Rotational levels of ²³Na¹⁴N up to J = 80

For the ³Σ⁻ state of ²³Na¹⁴N, with electron spin ignored, let ρ = r/(2.241 Å) > 0 be the scaled bond length and z = 1 − 1/ρ. At rotational quantum number J, in cm⁻¹,

H_J = 0.3857(−d²/dρ² + J(J + 1)/ρ²) + V, V = 96100z² − 125000z³ − 59000z⁴ − 183000z⁵ + 1300000z⁶.

The constant B = 0.3857 belongs to the reduced mass 8.7024 u. V was fitted to B3LYP/def2-TZVPP energies from 1.92 to 2.89 Å (rms error 2 cm⁻¹ about its unrounded minimum) and made to keep a single well outside that range; the rounded numbers define H_J.

Bound the lowest eigenvalue E(J) for J ≤ 80, and the rotational constant B₀ = 0.3857⟨1/ρ²⟩ of the J = 0 state. All claims are about this model, not about experiment.

Bounds, including the coefficients of linear ones, the range of B₀'s percentage change and any figure marked "at least", are rounded outwards (lower ones down, upper ones up). Gaps and percentages come from the printed numbers.

By Sturm's theorem V ≥ 56880(z − 0.00043)² − 0.03 for all z < 1. The right side is Kratzer's potential, 56880/ρ² − 113711.1/ρ + 56831.06. Its 1/ρ² term joins the centrifugal one, leaving a Coulomb problem at any J. With g = 56880/0.3857 = 147472.129 and n = ½ + √(g + (J + ½)²),

E(J) ≥ 56880·0.99957²·(1 − g/n²) − 0.03.

At J = 0, n = 384.521326 and E ≥ 147.7; at J = 80, n = 392.867657 and E ≥ 2530.6. The curve 55700(z + 0.003)² − 2, also under V and with its own g = 144412.756, gives a lower bound β on the next level when n is raised by 1.

Trial functions ρ^p exp(−bρ) have rational moments. For J = 0 take p = 498 and b = 496, so that (996 − k)⟨zᵏ⁺¹⟩ = (4 − 2k)⟨zᵏ⟩ + k⟨zᵏ⁻¹⟩ and ⟨z⟩ = 0.00402, ⟨z²⟩ = 0.0010131, ⟨z³⟩ = 8.081×10⁻⁶, ⟨z⁴⟩ = 3.04×10⁻⁶, ⟨z⁵⟩ = 2.03×10⁻⁸ and ⟨z⁶⟩ = 1.52×10⁻⁸. The kinetic energy is 0.3857·496²/995 = 95.365 and ⟨V⟩ = 97.359 − 1.010 − 0.180 − 0.004 + 0.020. The sum ε, rounded up below, is an upper bound, and with the variance σ² Temple's lower bound is ε − σ²/(β − ε).

J | Kratzer's bound | p | b | ε | σ² | β | Temple's bound
0 | 147.7 | 498 | 496 | 191.56 | 97.7 | 437.8 | 191.15
20 | 308.5 | 496.8 | 494 | 352.15 | 97.9 | 598.4 | 351.74
40 | 770.3 | 492.26 | 487 | 815.50 | 99.4 | 1059.6 | 815.09
60 | 1518.7 | 486.3 | 477 | 1572.43 | 100 | 1806.7 | 1572.00
80 | 2530.6 | 476.8 | 462 | 2607.49 | 102 | 2816.2 | 2606.99

At J = 80 the gap between the bounds, relative to the rotational energy 2416, is 3.2% with Kratzer's curve (200 ms) and 0.021% with Temple's (60 ms, given β). Mixing in the powers ρ^(p−2) to ρ^(p+2) gives [2607.38645, 2607.38723], or 3.2×10⁻⁵% (3 ms, given β, p and b), and with ρ^(p−4) to ρ^(p+4) the gap is 8.3×10⁻⁸% (7 ms). Those nine functions give 191.465110 ≤ E(0) ≤ 191.465112, 352.055972 ≤ E(20) ≤ 352.055973, 815.411523 ≤ E(40) ≤ 815.411525, 1572.335137 ≤ E(60) ≤ 1572.335139 and 2607.387143 ≤ E(80) ≤ 2607.387145.

H_J is linear in λ = J(J + 1), so E is a minimum of linear functions and concave in λ. It lies above the chord from λ = 0 to 6480, and below the line given by the J = 0 trial function, whose ⟨1/ρ²⟩ is 992²/(996·995). For all 81 values of J at once,

191.465 + 0.372827λ ≤ E(J) ≤ 191.56 + 0.382993λ.

At J = 40 (λ = 1640) this reads 802.90128 ≤ E ≤ 819.66852. The chord loses 13 there, against 45 for Kratzer's curve.

B₀ is the slope at λ = 0, so it lies between the slopes of the chords on either side. The operator is just as well defined for the unphysical λ = ±¼. Thirteen functions give E ≥ 191.369357666 at λ = −¼, E ≤ 191.465111054 at 0 and E ≥ 191.560864244 at ¼, so 0.38301276 ≤ B₀ ≤ 0.38301356. Zero-point motion thus changes the rotational constant of ²³Na¹⁴N by −0.6968% to −0.6965%. Dunham's first-order estimate, with ω = 2√(0.3857·96100) and a₁ = −125000/96100 − 2, is B + 3B²(1 + a₁)/ω = 0.3830333, too high by at least 1.9×10⁻⁵.

Concavity also makes the rigid rotor E(0) + B₀λ an upper bound. Its certified excess, beside the usual centrifugal estimate (0.3857²/96100)λ², is:

J | excess | estimate
20 | [0.27449, 0.27484] | 0.27307
40 | [4.1945, 4.1959] | 4.1635
60 | [20.9566, 20.9597] | 20.737
80 | [66.0006, 66.0059] | 65.002

At J = 80 the estimate is too low by at least 0.99.

Gaps and ratios use the printed bounds unless stated. Intermediate decimals and uncertified values are each rounded from full precision.